Classical Heisenberg spins on the trellis lattice, with J₁, J₂, J₂′ and J₆

The infinite trellis lattice has sites (0,0), (0,1), repeated with periods (2,0) and (1,2), with metric R² = x² + 3y². Each site has a classical unit vector S in three dimensions, and H = Σ J Sᵢ·Sⱼ, counting each pair once, with couplings labelled by symmetry class.

class | R² | example | pairs per site
1 | 3 | (0,0) to (0,1) | 1/2
2 | 4 | (1,−1) to (0,0) | 1
2′ | 4 | (0,0) to (2,0) | 1
6 | 16 | (0,0) to (4,0) | 1

Bound the ground-state energy per site, E₀, for (J₁, J₂, J₂′, J₆) = (−4, 3, 4, 1), (−10, 9, −6, 1), (8, 2, −5, 1) and (4, −2, 3, 1).

Decimal bounds are rounded outwards (lower ones down, upper ones up). The field that saturates the spins is rounded up, and gaps come from the printed bounds.

The Luttinger–Tisza method relaxes |S| = 1 on every site to ⟨|S|²⟩ = 1 on average. The energy is then a quadratic form in Fourier modes, so E₀ ≥ min λ(k), where λ is the lowest eigenvalue of Λ = ½ Σ J e^(ik·r), summed over the separations r from one sublattice to another. Here k·r = ux + vy, and the sublattices are those of (0,0) and (0,1). The nonzero upper entries are
Λ₁₁ = Λ₂₂ = J₂′ cos 2u + J₆ cos 4u
Λ₁₂ = (1/2)J₁ e^(iv) + (1/2)J₂(e^(i(u−v)) + e^(i(−u−v)))

Symmetric points of the zone, with some exact eigenvalues, are:
k₁ = (0°, 0°): (2J₂′ + 2J₆ − J₁ − 2J₂)/2, (J₁ + 2J₂ + 2J₂′ + 2J₆)/2
k₂ = (0°, 90°): (J₁ − 2J₂ + 2J₂′ + 2J₆)/2, (2J₂ + 2J₂′ + 2J₆ − J₁)/2
k₃ = (90°, 45°): (2J₆ − J₁ − 2J₂′)/2, (J₁ − 2J₂′ + 2J₆)/2

For (−4, 3, 4, 1), in terms of each class's mean C = ⟨Sᵢ·Sⱼ⟩, the energy per site is E = −2C₁ + 3C₂ + 4C₂′ + C₆ ≥ −10. A squared sum of the spins a, b, c, … of a cluster is never negative, and averaging it over the cluster's symmetry images constrains these means. Brackets give the classes of its pairs. Elaborate squares can do better than simple ones, but are listed only where they match the best bound from λ.
On the equilateral triangle a (1,−1), b (0,0), c (2,0) [ab, ac in class 2; bc in 2′], L₁ = ⟨|a + b + c|²⟩ = 3 + 4C₂ + 2C₂′ ≥ 0.
On the straight row a (−2,0), b (0,0), c (2,0) [ab, bc in 2′; ac in 6], ⟨|a + 2b + c|²⟩ = 6 + 8C₂′ + 2C₆, so L₂ = 3 + 4C₂′ + C₆ ≥ 0.
On the sites of L₂, L₃ = ⟨|a + b + c|²⟩ = 3 + 4C₂′ + 2C₆ ≥ 0. So E + 49/8 = (3/4)L₁ + (1/4)L₂ + (3/8)L₃ + 2(1 − C₁) ≥ 0.
In floating point, λ = 4, 0, −5 at the symmetric points. The least found is −6.0221, at k = (63°, 90°). A grid of N steps along each reciprocal period misses at most B(2π/N)²/8, where B sums bounds on Λ's second derivatives in those phases. With B = 165/16, the grids N = 8, 64, 8192 (refined only where needed, in interval arithmetic) have the least λ = −5.9205, −6.01915, −6.0221, and so prove E₀ ≥ −6.72, −6.0316, −6.0222.
Coplanar spins at azimuth k·r + φ on the site at r (one φ for each sublattice), with k = (117°, 180°), φ = (0°, 180°), all at polar angle 90° (as whenever none is given), have C = (1, −0.45399, −0.58779, −0.30902) and E ≤ −6.0221. So −6.0222 ≤ E₀ ≤ −6.0221. Relative to the size of the upper bound, the gaps were 66% (bonds), 1.7% (squares) and 0.0017% (Luttinger–Tisza, all from the grid and rounding). The lower bound used only ⟨|S|²⟩ = 1, so it holds for every mode. The uniform mode has eigenvalue 6, so at magnetization M, E ≥ −6.0222 + 12.0222M², and a field h ≥ 24.05, which adds −hM, saturates the spins.

For (−10, 9, −6, 1), E = −5C₁ + 9C₂ − 6C₂′ + C₆ ≥ −21.
On the sites of L₂, ⟨|2b − a − c|²⟩ = 6 − 8C₂′ + 2C₆, so L₄ = 3 − 4C₂′ + C₆ ≥ 0. So E + 19 = L₄ + 5(1 − C₁) + 9(1 + C₂) + 2(1 − C₂′) ≥ 0.
Here λ = −9, −19, 2 at the symmetric points. The least found is −19, at k₂.
Collinear spins with k = (0°, 90°), φ = (0°, −90°) have C = (1, −1, 1, 1) and E = −19. So E₀ = −19. The gaps were 11% (bonds) and 0 (squares).

For (8, 2, −5, 1), E = 4C₁ + 2C₂ − 5C₂′ + C₆ ≥ −12. Better, E + 10 = L₄ + 4(1 + C₁) + 2(1 + C₂) + (1 − C₂′) ≥ 0.
Here λ = −10, −6, 2 at the symmetric points. The least found is −10, at k₁.
Collinear spins with k = (0°, 0°), φ = (0°, 180°) have C = (−1, −1, 1, 1) and E = −10. So E₀ = −10. The gaps were 20% (bonds) and 0 (squares).

For (4, −2, 3, 1), E = 2C₁ − 2C₂ + 3C₂′ + C₆ ≥ −8.
On the sites of L₁, L₅ = ⟨|b + c − a|²⟩ = 3 − 4C₂ + 2C₂′ ≥ 0. So E + 5 = (1/2)L₃ + (1/2)L₅ + 2(1 + C₁) ≥ 0.
Here λ = 4, 0, −4 at the symmetric points. The least found is −5, at k = (60°, 90°).
Coplanar spins with k = (120°, 180°), φ = (0°, 0°) have C = (−1, 1/2, −1/2, −1/2) and E = −5. So E₀ = −5. The gaps were 60% (bonds) and 0 (squares).